Stability against breakup of t μ⁺ d̄ K⁻

Four point charges move in continuous three-dimensional space, with H = Σ pᵢ²/2mᵢ + Σᵢ<ⱼ qᵢqⱼ/rᵢⱼ and ħ = 1. Particles 1 to 4 are t, d̄, K⁻, μ⁺, with charges +1, −1, −1, +1 and masses 26.58, 17.75, 4.672, 1 in muon masses, so that energies are in muonic hartree. Only Coulomb forces act, and nothing decays. E is the bottom of the spectrum, at zero total momentum. Labels such as 12 name groups of particles. Is there a bound state, and by how much?

All bounds are rounded outwards (lower ones down, upper ones up). Percentages come from the printed numbers and, except the first trial function's, are rounded down.

By the HVZ theorem the continuum starts at the lowest breakup into two fragments. A trial energy proves binding only against lower bounds on those. A fragment with no attraction counts as 0, and a pair with attraction −g/r and ν = 1/mᵢ + 1/mⱼ has −g²/(2ν). Triples are bounded below by a verified local energy (Barta) or by their pairs. Upper bounds come from Gaussians or from their own breakups. Rounded outwards:
12 (t d̄): g = 1, ν = 1/26.58 + 1/17.75, energy [−5.321397, −5.321396]
13 (t K⁻): g = 1, ν = 1/26.58 + 1/4.672, energy [−1.986782, −1.986781]
24 (d̄ μ⁺): g = 1, ν = 1/17.75 + 1, energy [−0.473334, −0.473333]
34 (K⁻ μ⁺): g = 1, ν = 1/4.672 + 1, energy [−0.411848, −0.411847]
123 (t d̄ K⁻): [−5.328080, −5.321396], not shown to be below its pair 12
124 (t d̄ μ⁺): [−5.331080, −5.321396], not shown to be below its pair 12
134 (t K⁻ μ⁺): [−1.989580, −1.986781], not shown to be below its pair 13
234 (d̄ K⁻ μ⁺): [−0.493070, −0.490802], at least 3.6% below its pair 24

The breakups are:
fragments | their charges | energy
12 + 34 | 0, 0 | [−5.733245, −5.733243]
124 + 3 | +1, −1 | [−5.331080, −5.321396]
123 + 4 | −1, +1 | [−5.328080, −5.321396]
13 + 24 | 0, 0 | [−2.460116, −2.460114]
134 + 2 | +1, −1 | [−1.989580, −1.986781]
234 + 1 | −1, +1 | [−0.493070, −0.490802]
14 + 23 | +2, −2 | 0
The lowest is 12 + 34.

A first trial function is exp(−Σ aᵢⱼrᵢⱼ²), with a₁₂ = 32, a₁₃ = 0.030, a₂₄ = 0.0034, a₃₄ = 0.19 and the rest zero. Its kinetic energy is (3/2)Σaν ≈ (3/2)(32 × 0.09396 + 0.030 × 0.2517 + 0.0034 × 1.056 + 0.19 × 1.214) ≈ 4.87. Each ⟨1/r⟩ is √(8/(πΩ)), where Ω is the pair's resistance in a network of conductances aᵢⱼ: Ω₁₂ = 0.03125, Ω₁₃ = 29.99, Ω₁₄ = 34.12, Ω₂₃ = 30.02, Ω₂₄ = 34.14, Ω₃₄ = 5.180. The potential energy is −9.027 − 0.2914 + 0.2732 + 0.2912 − 0.2731 − 0.7011 ≈ −9.73. The total, about −4.86, is 15% short of −5.733245.

Sums of such Gaussians, with every aᵢⱼ locally optimized as a random search adds terms, under a growing cap on their widths, give in ball arithmetic the upper bounds U. Margins are relative, and rounded down.
Gaussians | U | margin below −5.733245 | seconds
1 | −4.8640 | −15.2% | 0.08
3 | −5.6369 | −1.69% | 0.2
8 | −5.7211 | −0.212% | 0.7
20 | −5.732398 | −0.0148% | 1.4
60 | −5.733125 | −0.00210% | 3.0
200 | −5.733174 | −0.00124% | 12

The best U stays 6.9×10⁻⁵ above the fragments' upper bound, with ⟨r₂₄⟩ = 58 in the last trial state. So no binding is found, though these bounds don't exclude it. A separate splitting of H into triples gives E ≥ −5.777, so the binding energy is at most 0.0438.